The 1sσ level of an electron and the charges 3 and −2 at R = 1.5 bohr

An electron in ℝ³ has H = −½Δ − 3/r_A + 2/r_B in atomic units, with A and B fixed 1.5 apart. In ξ = (r_A+r_B)/1.5 and η = (r_B−r_A)/1.5, 1sσ has axial angular momentum m = 0, no node in ξ and no node in η. We enclose the 1sσ eigenvalue E.

Bounds are rounded outwards (lower ones down, upper ones up). Gaps and percentages come from the printed numbers, unless stated otherwise.

At R = 0 the level is the 1s state of charge 1, at −1/2. At large R, 1sσ becomes A's n = 1 parabolic state with n₁ = 0, n₂ = 0, at −9/2. The multipole series −9/2 + 2/R estimates −3.167, without proof.

With E = −(8/9)p², 2r_Ar_B(H−E) splits into
X = −∂(ξ²−1)∂ + p²(ξ²−1) − 1.5ξ on ξ > 1 and Y = −∂(1−η²)∂ + p²(1−η²) − 7.5η on |η| < 1.
Let α be X's lowest eigenvalue, and β Y's lowest. Both grow with p, and they cancel at the p of 1sσ. So any p and λ with α ≥ λ ≥ −β prove E ≥ −(8/9)p², and the reverse inequalities prove the reverse.

For a lower bound take p = 1.9 and λ = 2.86, and put ν = 1.5/2p = 15/38 and x = 3.8(ξ−1). Expand in Laguerre functions, f = e^(−x/2) Σ cₖLₖ(x). X is the diagonal 7.6(k+1/2) − ν(ν−1) − 1.5, plus D†D with D = x d/dx + x/2 + 23/38. D†D is a sum of squares that link neighbouring k. Dropping the squares that reach k ≥ 2 can only lower X − 2.86. It leaves a diagonal tail ≥ 14.8 and this form, exact in the proof and rounded here:
−0.3211c₀² + 7.279c₁² + (−0.6053c₀ + c₁)².
Gaussian elimination, here and below on the exact form, gives the pivots 0.0453 (c₀), 0.185 (c₁). Each negative one counts an eigenvalue under λ, and with no negative pivot, α ≥ 2.86.

On series Σ (2l+1)uₗPₗ(η) of Legendre polynomials, Y + 2.86 has the form Σ [(2l+1)(l²+l−4.64)uₗ² + 7.5(l+1)(uₗ−uₗ₊₁)² + 3.61(l+1)(l+2)(uₗ−uₗ₊₂)²/(2l+3)]. Dropping the squares that reach l ≥ 6 leaves a tail ≥ 37.36 and this symmetric 6×6 band matrix:
l | diagonal | to l+1 | to l+2 | pivot
0 | 5.267 | −7.5 | −2.407 | 5.27
1 | 18.91 | −15 | −4.332 | 8.23
2 | 52.90 | −22.5 | −6.189 | 10.5
3 | 116.4 | −30 | −8.022 | 15.8
4 | 211.9 | −37.5 | – | 56.8
5 | 324.5 | – | – | 252
With no negative pivot, β ≥ −2.86 and E ≥ −(8/9)(1.9)² ≥ −3.209.

For an upper bound keep every square, but set the coefficients with k ≥ 2 or l ≥ 6 to zero, which can only raise α and β. At p = 1.89, λ = 2.86 and ν = 25/63, X − 2.86 gives
−0.3406c₀² + 7.219c₁² + (−0.6032c₀ + c₁)² + (−1.603c₁)²,
which is about −0.34 at (c₀, c₁) = (12, 1), so α < 2.86. Y + 2.86 gives Σ [(2l+1)(l²+l−4.64)uₗ² + 7.5(l+1)(uₗ−uₗ₊₁)² + 3.5721(l+1)(l+2)(uₗ−uₗ₊₂)²/(2l+3)], which is about −133 at (u₀, u₁, u₂, u₃, u₄, u₅) = (200, 124, 51, 15, 4, 1). So β < −2.86 and E < −3.175.

Keeping N Laguerre and L Legendre terms, and tuning p, gives these bounds on E. The spreads are the distances between the two bounds on α, and on β, at the true p.
N | L | α spread | β spread | lower | upper | gap/(−E) | time
0 | 0 | – | – | −17.5 | none | – | 8 ms
2 | 2 | 0.01 | 5 | −10.5 | −2.1 | 263% | 9 ms
2 | 4 | 0.01 | 0.3 | −3.52 | −3.16 | 11% | 7 ms
2 | 6 | 0.01 | 0.002 | −3.200 | −3.187 | 0.41% | 7 ms
3 | 8 | 0.0005 | 2×10⁻⁶ | −3.18955 | −3.18906 | 0.015% | 7 ms
4 | 8 | 3×10⁻⁵ | 2×10⁻⁶ | −3.189171 | −3.189135 | 0.0011% | 8 ms
5 | 8 | 3×10⁻⁶ | 2×10⁻⁶ | −3.1891464 | −3.1891414 | 0.00016% | 7 ms
6 | 10 | 4×10⁻⁷ | 6×10⁻¹⁰ | −3.18914245 | −3.18914210 | 1.1×10⁻⁵% | 7 ms
8 | 10 | 7×10⁻⁹ | 6×10⁻¹⁰ | −3.1891421894 | −3.1891421820 | 2.3×10⁻⁷% | 7 ms
The first row, with no squares, solves 2p + 0.75/p − 0.5625/p² = 9. With long cuts but one whole group of squares omitted, the bound is −5.53 without p²(1−η²) (73% too low), −5.38 without 7.5(1−η) (69% too low) and −3.55 without D†D (11% too low). The estimate −3.167 was 0.69% too high.

Uncertified, the eigenfunctions of X and Y for 1sσ have ⟨ξ⟩ = 1.235, ⟨ξ²⟩ = 1.581, ⟨η⟩ = 0.794 and ⟨η²⟩ = 0.670. So ⟨1/r_A⟩ = (4/3)(1.235 + 0.794)/(1.581 − 0.670) = 2.97, ⟨1/r_B⟩ = (4/3)(1.235 − 0.794)/(1.581 − 0.670) = 0.645. Their unrounded values give ⟨−½Δ⟩ = 4.43 and, by the virial theorem, dE/dR = −0.83.

Stretching the pair in 1sσ, cuts that reach a gap of 0.01% before rounding give:
R | p | N | L | E
0.8 | 0.84 | 5 | 6 | [−2.2278, −2.2275]
1.5 | 1.9 | 4 | 7 | [−3.1893, −3.1891]
2.5 | 3.4 | 3 | 8 | [−3.7033, −3.7028]
4 | 5.7 | 3 | 10 | [−4.0006, −4.0004]
6 | 8.7 | 2 | 12 | [−4.1671, −4.1667]
12 | 18 | 2 | 16 | [−4.3337, −4.3332]